Hydrogen in a hard sphere with a magnetic field

In atomic units and without spin, H = ½(p + A)² − 1/r, with A = ½(−y, x, 0), in the continuum ball r < 2, with ψ = 0 at its wall. Enclose E, the lowest level with L_z = −1 and odd parity in z. Levels are counted within that sector.

Bounds are rounded outwards (lower ones and floors down, upper ones up). Gaps come from the printed numbers.

Split off U = 0.125(x² + y²), which is at least 0 in the ball. The rest, including ½L_z, separates, and local energies bound its first levels:
level | orbital | at least
1 | 3d | 2.827
2 | 5g | 7.146
3 | 4d | 8.814

Try f = r²(2 − r)Y(2, −1), where Y(ℓ, m) are normalized spherical harmonics with Condon–Shortley signs.
  (x² + y²)Y(2, −1) = r²[(4/7)Y(2, −1) − (2√6/21)Y(4, −1)], and ⟨r²⟩ = 112/55.
With ⟨½p²⟩ = 9/2 and ⟨1/r⟩ = 3/4, E ≤ 4.5 − 0.75 − 0.5 + 8/55 ≤ 3.396, and the variance is 8.803. Temple's bound E ≥ ⟨H⟩ − variance/(ρ − ⟨H⟩) needs a floor ρ under level 2 but above ⟨H⟩, and 7.146 is one.

With ρ = 7.146 as the floor for level 2, the single function f gives about 3.3955 − 8.803/3.751, so E ≥ 1.0. Two orthogonal functions, each normalized, do better:
function | row of H | row of H² | coefficient
r²(2 − r)Y(2, −1) | 3.3955, 1.8620 | 20.3325, 49.8276 | 30
r²(2 − r)(r − 7/5)Y(2, −1) | 1.8620, 10.7599 | 49.8276, 223.4721 | −7
That mixture has ⟨H⟩ ≈ 2801.1451/949 ≈ 2.9517, ⟨H²⟩ ≈ 8321.7909/949 ≈ 8.7690 and variance 0.0565, so 2.938 ≤ E ≤ 2.952.

Lehmann's lower bound is Temple's for the best mixture. Here it and Ritz's upper bound use polynomials in r, x, y and z that vanish at the wall, and Δ ≈ 4.33 is the distance to level 2.
degree | functions | Lehmann from 7.146 | Ritz | gap/Δ | seconds, given the matrices
3 | 1 | 1.0 | 3.4 | 0.55 | 0.003
4 | 2 | 2.938 | 2.952 | 0.0032 | 0.003
5 | 4 | 2.938 | 2.951 | 0.0030 | 0.003
6 | 6 | 2.948284 | 2.948354 | 1.6e-5 | 0.003
7 | 9 | 2.948317 | 2.948352 | 8.1e-6 | 0.003
9 | 16 | 2.948348965 | 2.948348996 | 7.2e-9 | 0.003

The best function has ⟨x² + y²⟩ ≈ 0.958 (f has 1.16), and its largest weights are 0.99985 on Y(2, −1) and 1.5e-4 on Y(4, −1) (uncertified).

Scaling the applied field:
factor | steps in s | level 2's floor before | after | lower | upper
0.1 | 0 | 7.596 | 7.596 | 3.27872 | 3.27873
0.3 | 0 | 7.496 | 7.496 | 3.18847 | 3.18848
0.7 | 0 | 7.296 | 7.296 | 3.03698 | 3.03699
1 | 0 | 7.146 | 7.146 | 2.94834 | 2.94835
1.3 | 0 | 6.996 | 6.996 | 2.88049 | 2.88050